The magnetization curve of the spin-½ XXZ chain

Each site n ∈ ℤ has a spin Sₙ of length ½ (ħ = 1), and

H = H₀ − h Sᶻ_total, with H₀ = Σₙ [SˣₙSˣₙ₊₁ + SʸₙSʸₙ₊₁ + 0.25 SᶻₙSᶻₙ₊₁].

Bound M, the ground state's Sᶻ per site, for h ≥ 0.

Bounds on energies, M and h are rounded outwards (lower ones down, upper ones up). Widths come from the printed bounds.

Let e(h) be the ground-state energy per site. At h = 0.8, the translates of

K = 0.17 (Sˣ₁Sˣ₂ + Sʸ₁Sʸ₂) + 0.33 (Sˣ₂Sˣ₃ + Sʸ₂Sʸ₃) + 0.33 (Sˣ₃Sˣ₄ + Sʸ₃Sʸ₄) + 0.17 (Sˣ₄Sˣ₅ + Sʸ₄Sʸ₅) + 0.05 Sᶻ₁Sᶻ₂ + 0.075 Sᶻ₂Sᶻ₃ + 0.075 Sᶻ₃Sᶻ₄ + 0.05 Sᶻ₄Sᶻ₅ − 0.065 Sᶻ₁ − 0.205 Sᶻ₂ − 0.26 Sᶻ₃ − 0.205 Sᶻ₄ − 0.065 Sᶻ₅

add up to H. The lowest sectors of K begin at −0.351 for total Sᶻ = −½ (10 states), −0.437 for ½ (10), −0.438 for 3/2 (5) and −0.3375 for 5/2 (1). So e(0.8) ≥ −0.438.

Below, L ≤ e comes in the same way from clusters of up to eleven spins, with optimized weights. These are separate certificates, which are not printed, and L(0.8) = −0.4284 improves on the bound from K. A matrix-product state with ⟨H₀⟩ ≤ ε and magnetization m (both rounded safely) gives e ≤ U = ε − hm, rounded up. Reversing all spins shows that M ≥ 0 for h > 0. A ground state at h is a trial state at h′, so (h′ − h)M ≤ U(h) − L(h′), and the best h′ on each side gives the last column. A cluster certificate proves M = 0.5 for h > 1.251.

h | ε | m | U | L | proved M
0 | −0.3451 | 0 | −0.3451 | −0.3495 | within ±0.050
0.1 | −0.3439 | 0.0237 | −0.3462 | −0.3509 | 0 to 0.071
0.2 | −0.3403 | 0.0477 | −0.3498 | −0.355 | 0.001 to 0.093
0.3 | −0.3342 | 0.0721 | −0.3558 | −0.3603 | 0.024 to 0.120
0.4 | −0.3255 | 0.0971 | −0.3643 | −0.3684 | 0.046 to 0.145
0.5 | −0.3138 | 0.123 | −0.3753 | −0.3798 | 0.075 to 0.168
0.6 | −0.2989 | 0.1501 | −0.3889 | −0.3933 | 0.102 to 0.198
0.7 | −0.2802 | 0.1788 | −0.4053 | −0.4089 | 0.12 to 0.23
0.8 | −0.257 | 0.2097 | −0.4247 | −0.4284 | 0.158 to 0.258
0.9 | −0.2279 | 0.244 | −0.4475 | −0.4509 | 0.193 to 0.287
1 | −0.1905 | 0.2832 | −0.4737 | −0.4762 | 0.22 to 0.34
1.1 | −0.1399 | 0.3313 | −0.5043 | −0.5069 | 0.281 to 0.378
1.2 | −0.0589 | 0.4015 | −0.5407 | −0.5421 | 0.33 to 0.47
1.3 | 0.0625 | 0.5 | −0.5875 | −0.5875 | 0.5

The trial magnetization rises at every step of this grid until it saturates.

At h = 0.6, the rows 0.4 and 0.8 give (−0.3684 + 0.3889)/0.2 ≤ M ≤ (−0.3889 + 0.4284)/0.2. That interval depends on the cluster as follows.

cluster | L(0.4) | L(0.8) | M(0.6) | width, as a part of saturation | time
S₁S₂ | −0.563 | −0.563 | 0 to 0.5 | 100% | 0.03 s
S₁S₂S₃ | −0.421 | −0.488 | 0 to 0.496 | 99% | 0.04 s
S₁…S₄ | −0.391 | −0.451 | 0 to 0.32 | 64% | 0.07 s
S₁…S₅ | −0.389 | −0.438 | 0 to 0.25 | 50% | 0.09 s
S₁…S₆ | −0.377 | −0.437 | 0.05 to 0.25 | 40% | 0.1 s
S₁…S₇ | −0.376 | −0.4344 | 0.06 to 0.23 | 34% | 0.2 s
S₁…S₈ | −0.3724 | −0.4307 | 0.08 to 0.21 | 26% | 0.8 s
S₁…S₉ | −0.3704 | −0.4296 | 0.09 to 0.21 | 24% | 1 s
S₁…S₁₀ | −0.3702 | −0.4296 | 0.09 to 0.21 | 24% | 6 s
up to 11 spins | −0.3684 | −0.4284 | 0.102 to 0.198 | 19% | 8 s

The rounded table can't prove an exactly flat plateau, but it limits how wide one can be. A state of magnetization M has ⟨H₀⟩ ≥ L + hM for every row of the first table. To be a ground state it must lie at or below every trial energy, which is possible only between the fields listed here for chosen values of M.

M | ⟨H₀⟩ ≥ | lowest h | highest h
0 | −0.3495 | 0 | (−0.3403 + 0.3495)/0.0477 ≤ 0.20
1/6 | −0.29224 | (−0.29224 + 0.3138)/(1/6 − 0.123) ≥ 0.49 | (−0.257 + 0.29224)/(0.2097 − 1/6) ≤ 0.82
1/4 | −0.2259 | (−0.2259 + 0.257)/(0.25 − 0.2097) ≥ 0.77 | (−0.1399 + 0.2259)/(0.3313 − 0.25) ≤ 1.06